The transverse-field Ising model on an elongated hexagonal pyramid, at Γ = 0.5

With Pauli matrices on 13 sites, H = C − Γ Σ Xᵢ and C = Σ J ZᵢZⱼ over 24 bonds:
J = 2 on 1–13, 2–13, 3–13, 4–13, 5–13, 6–13, 7–8, 7–12, 8–9, 9–10, 10–11, 11–12
J = −1 on 1–2, 1–6, 1–7, 2–3, 2–8, 3–4, 3–9, 4–5, 4–10, 5–6, 5–11, 6–12
Bound the lowest energy E₀.

Bounds are rounded outwards (lower ones down, upper ones up), and the values g(b) are rounded down before they are summed. Errors come from the printed bounds.

C is least, −30, in 4 configurations, such as {1…7,9,11} down, which frustrates 2–8, 4–10, 6–12. So −30 − 13×0.5 = −36.5 ≤ E₀ ≤ −30. Give each site half of its bonds' energy, of size at most ½Σ|J|. Xᵢ anticommutes with that, so E₀ ≥ −12×√(0.5² + 2.5²) − √(0.5² + 6²) ≥ −36.615. That ignores frustration. Sharing out only 0.3C, and bounding the rest by C's minimum, E₀ ≥ −0.7×30 − 12×√(0.5² + 0.75²) − √(0.5² + 1.8²) ≥ −33.685.

No off-diagonal element is positive, so E₀ ≥ min Hψ/ψ over configurations, for any ψ > 0 (Barta). Take ψ = r^(C/2) with r = 0.731. If flipping site i raises C by 2bᵢ, then Hψ/ψ = Σ g(bᵢ) with g(b) = −b/2 − 0.5×0.731ᵇ, which is at least −6.012 at b = 12, −4.041 at 8, −2.605 at 5, −2.143 at 4, −1.696 at 3, −0.866 at 1, −0.5 at 0, −0.184 at −1, 0.219 at −3, 0.248 at −4, 0.104 at −5, −2.133 at −8, −15.477 at −12. The worst configuration at 8 of the 26 values of C:
C | configurations | down spins of the worst | Hψ/ψ
−30 | 4 | {1…7,9,11} | g(12) + 6g(5) + 6g(3) ≥ −31.818
−24 | 30 | {1…9,11} | g(12) + 5g(5) + 4g(3) + 2g(1) + g(−3) ≥ −27.334
−22 | 24 | {1…8,10} | g(12) + 4g(5) + 4g(3) + 2g(1) + 2g(−1) ≥ −25.316
−10 | 288 | {1…7} | g(12) + 2g(5) + 5g(3) + 2g(−1) + 3g(−5) ≥ −19.758
−6 | 592 | {7,9,11} | 3g(5) + 3g(3) + 3g(1) + 3g(−1) + g(−12) ≥ −31.53
0 | 798 | {7,9} | g(5) + 2g(3) + 6g(1) + 2g(−1) + g(−3) + g(−12) ≥ −26.819
8 | 588 | {7,8} | 6g(1) + 4g(−1) + 2g(−3) + g(−12) ≥ −20.971
24 | 2 | {7…12} | 6g(−1) + 6g(−5) + g(−12) ≥ −15.957
The other 18 values of C give at least −25.176, so Barta's bound is E₀ ≥ −31.818.

The eigenvector certifies −30.41052 ≤ E₀ ≤ −30.41051. It has mean X ≈ 0.13, and weight ≈ 0.94 on the 4 minima of C. Optimized Barta and Rayleigh bounds, with sizes counted after symmetry, and errors from that upper end relative to the 0.41051 that it gains below −30:
  log ψ ∝ C (1 parameter): −31.803 (339%) and −30.247 (40%)
  a weight per bond (4 parameters): −30.684 (67%) and −30.299 (27%)
  + ZᵢZⱼ at distance 2 (9 parameters): −30.455 (11%) and −30.385 (6.2%)
  + all ZᵢZⱼ (12 parameters): −30.442 (7.7%) and −30.392 (4.5%)
  + any function of each bᵢ (20 parameters, 0.3 s): −30.4182 (1.9%) and −30.4019 (2.1%)
Minimizing ⟨H⟩ subject only to ⟨O†O⟩ ≥ 0 needs no enumeration. It gives −31.315 (220%; 39 moments) with O spanned by 1 and single Paulis, −30.610 (49%; 87 moments) with bond ZZ too and −30.4129 (0.58%; 583 moments, 0.8 s) with all bond strings.

The two simple lower bounds at other fields, each retuned, with wC shared out among the sites and the rest bounded by C's minimum:
Γ | w | anticommutation ≥ | r | Barta ≥ | E₀ ≤
0.25 | 0.15 | −31.85 | 0.687 | −30.72 | −30.10
1 | 0.55 | −37.36 | 0.779 | −34.61 | −31.65
3 | 1 | −53.57 | 0.867 | −51.10 | −45.74
10 | 1 | −135.36 | 0.9517 | −134.10 | −131.60